14 free fermions in a floor plan of eight rectangles

· · A · ·
· · B C D
E F G H ·

The lettered columns are 2, 2, 2, 2 and 2 wide, and the rows, from the top, 1, 3 and 1 high. Spinless fermions fill the lowest 14 levels λₙ of the continuum −∇² in their union, which has hard walls. Bound each level and the total energy. Do these levels obey Pólya's conjecture?

Bounds are rounded outwards (lower ones down, upper ones up), and the levels' ratios to Pólya's bound are rounded down. Gaps and percentages come from the printed bounds.

With area 28, the Li–Yau bound on the sum is 2π×14²/28 ≥ 43.98. Cutting the region into rectangles, and freeing each side that isn't entirely wall, lowers every level. A rectangle's levels are π² times the sum of (half-waves/length)² along x and y:

piece | size | hard on | levels/π²
AB | 2×4 | left, top | (1/4)² + (1/8)² = 5/64; (1/4)² + (3/8)² = 13/64; (1/4)² + (5/8)² = 29/64; (3/4)² + (1/8)² = 37/64; (3/4)² + (3/8)² = 45/64; too high: (1/4)² + (7/8)² = 53/64
CD | 4×3 | right, top | (1/8)² + (1/6)² = 25/576; (3/8)² + (1/6)² = 97/576; (1/8)² + (1/2)² = 17/64; (3/8)² + (1/2)² = 25/64; (5/8)² + (1/6)² = 241/576; (5/8)² + (1/2)² = 41/64; too high: (1/8)² + (5/6)² = 409/576
EF | 4×1 | left, bottom, top | too high: (1/8)² + 1 = 65/64
GH | 4×1 | right, bottom | (1/8)² + (1/2)² = 17/64; (3/8)² + (1/2)² = 25/64; (5/8)² + (1/2)² = 41/64; too high: (7/8)² + (1/2)² = 65/64

Hard partitions raise every level:

piece | size | levels/π²
A | 2×1 | too high: (1/2)² + 1 = 5/4
BCGH | 4×4 | (1/4)² + (1/4)² = 1/8; (1/4)² + (1/2)² = 5/16; (1/2)² + (1/4)² = 5/16; (1/2)² + (1/2)² = 1/2; (1/4)² + (3/4)² = 5/8; (3/4)² + (1/4)² = 5/8; (1/2)² + (3/4)² = 13/16; (3/4)² + (1/2)² = 13/16; (1/4)² + 1 = 17/16; 1 + (1/4)² = 17/16; too high: (3/4)² + (3/4)² = 9/8
D | 2×3 | (1/2)² + (1/3)² = 13/36; (1/2)² + (2/3)² = 25/36; 1 + (1/3)² = 10/9; too high: (1/2)² + 1 = 5/4
EF | 4×1 | (1/4)² + 1 = 17/16; too high: (1/2)² + 1 = 5/4

Crouzeix–Raviart levels μₙ on triangles of diameter at most h give 1/λₙ ≤ 1/μₙ + (0.1893h)² (Liu). This proves λ₁₈ ≥ 11.1, which lets the Lehmann–Goerisch method turn 17 piecewise polynomial Ritz functions into lower bounds. Level by level, there are four lower bounds and two upper ones:

n | ≥ cut | ≥ enclosing 10×5 box | ≥ Liu | ≥ Lehmann | ≤ Ritz | ≤ partitioned
1 | 0.42 | 0.49 | 0.98 | 0.9891 | 0.9892 | 1.24
2 | 0.77 | 0.78 | 1.89 | 1.9008 | 1.9009 | 3.09
3 | 1.66 | 1.28 | 2.66 | 2.6818 | 2.6819 | 3.09
4 | 2.00 | 1.67 | 3.18 | 3.2080 | 3.2081 | 3.57
5 | 2.62 | 1.97 | 4.00 | 4.0451 | 4.0452 | 4.94
6 | 2.62 | 1.97 | 4.93 | 4.9816 | 4.9817 | 6.17
7 | 3.85 | 2.46 | 5.08 | 5.1356 | 5.1357 | 6.17
8 | 3.85 | 2.86 | 5.75 | 5.8254 | 5.8255 | 6.86
9 | 4.12 | 3.15 | 6.60 | 6.6843 | 6.6845 | 8.02
10 | 4.47 | 3.65 | 7.00 | 7.1143 | 7.1144 | 8.02
11 | 5.70 | 3.94 | 7.64 | 7.7560 | 7.7561 | 10.49
12 | 6.32 | 3.94 | 8.23 | 8.3675 | 8.3678 | 10.49
13 | 6.32 | 4.04 | 9.04 | 9.2301 | 9.2304 | 10.49
14 | 6.93 | 4.44 | 10.01 | 10.1925 | 10.1964 | 10.97

Below, bracketing sums the cut and partitioned columns, and the finer Liu row and the last row sum theirs. The other rows are separate runs. Rows with a polynomial degree use Lehmann–Goerisch and Ritz, on meshes that are plain or graded towards the re-entrant corners. Liu's totals are compared with the last upper bound.

method | size | total ≥ | total ≤ | gap/upper | time
bracketing | 4 and 4 pieces | 51.6 | 93.7 | 45% | –
Liu, h = 0.75 | 440 edges | 64.63 | – | 17% | 50 ms
Liu, h = 0.19 | 7376 edges | 76.99 | – | 1.4% | 0.9 s
degree 2 | 129 functions | no bound, as Ritz value 17 is 11.95 | 80.98 | – | 8 ms
degree 3 | 310 functions | 75.3 | 78.5 | 4.1% | 30 ms
degree 3, graded | 616 functions | 76.3 | 78.4 | 2.7% | 50 ms
degree 5, graded | 2646 functions | 78.1121 | 78.1178 | 0.0073% | 0.1 s

Pólya's λₙ ≥ 4πn/28 holds for all 14: in order, the levels are at least 2.20, 2.11, 1.99, 1.78, 1.80, 1.84, 1.63, 1.62, 1.65, 1.58, 1.57, 1.55, 1.58, 1.62 times as high. Summed, it would give 47.12, or 60% of the last upper bound.